A wire with eight sharp bends

A hard-walled strip of width 1 has mitred corners. Its centre line comes from infinity, turns 150° left at A, runs 3.5, turns 120° right at B, runs 3.5, turns 60° left at C, runs 1, turns 90° right at D, runs 1, turns 30° right at E, runs 3, turns 90° left at F, runs 1.5, turns 60° right at G, runs 1.5, turns 105° left at H, and goes on for ever. Bound the eigenvalues λₙ of −∇² below the continuum's edge π².

Bounds are rounded outwards (lower ones down, upper ones up), and the sector's radius is rounded down. Gaps and binding energies come from the printed numbers.

A 30° sector of radius 3.863 fits into the outer corner at A, out to the inner corner. The first zero of J₆ is below 9.937, so λ₁ ≤ (9.937/3.863)² ≤ 6.618, which is already below the edge.

Let the two leads start 1/4 beyond the first and last inner corners. Cut each lead off. A hard wall at the cut raises the levels. A Robin wall with the coefficient κ = √(t − ε), where t is that lead's threshold, can only lower any level that lies below the energy ε. With ε at the edge, finite elements (Lehmann–Goerisch from below, Ritz from above) bracket the count:

lead kept, in widths | Robin levels ≥ | hard levels ≤ | count | time
0 | 5.644, 7.950, 8.111, 8.931, 9.204, 10.29 | 6.010, 7.954, 8.909, 8.989, 9.656, 10.57 | 5 | 1.0 s
1/2 | 5.793, 7.950, 8.395, 8.932, 9.221, 10.20 | 5.849, 7.953, 8.685, 8.938, 9.322, 10.54 | 5 | 0.9 s
3/2 | 5.815, 7.950, 8.512, 8.933, 9.240, 10.07 | 5.826, 7.953, 8.545, 8.935, 9.260, 10.44 | 5 | 1.1 s

Putting ε at each level gives the lower bounds below, and trial tails that decay at the rate κ give the upper ones. Binding is the edge minus the upper bound.

n | κ | lower | upper | binding/edge | gap/binding
1 | 2.011 | 5.8161 | 5.8227 | 41.0% | 0.16%
2 | 1.384 | 7.95180 | 7.95212 | 19.4% | 0.017%
3 | 1.157 | 8.5276 | 8.5294 | 13.6% | 0.13%
4 | 0.9669 | 8.93413 | 8.93441 | 9.48% | 0.030%
5 | 0.7869 | 9.24910 | 9.25002 | 6.28% | 0.15%

So exactly five levels lie below the edge. By the same method, a lone bend has its lowest level in [9.8597, 9.8599] at 30°, [9.7195, 9.7199] at 60°, [9.1690, 9.1702] at 90°, [8.6429, 8.6454] at 105°, [7.9131, 7.9186] at 120° and [5.8233, 5.8309] at 150°. So by the upper bounds λ₁ binds 1.00 times as strongly as the sharpest bend alone. The table gives the trial probabilities (uncertified).

n | AB | BC | CD | DE | EF | FG | GH | both ends
1 | 50.2% | 0.2% | <0.1% | <0.1% | <0.1% | <0.1% | <0.1% | 49.6%
2 | 48.0% | 50.7% | 0.1% | <0.1% | <0.1% | <0.1% | <0.1% | 1.2%
3 | <0.1% | <0.1% | <0.1% | <0.1% | 3.5% | 11.1% | 45.3% | 40.1%
4 | 0.2% | 15.4% | 38.4% | 33.1% | 11.4% | 0.7% | 0.3% | 0.5%
5 | <0.1% | 1.2% | 2.2% | 1.1% | 43.3% | 37.0% | 4.8% | 10.4%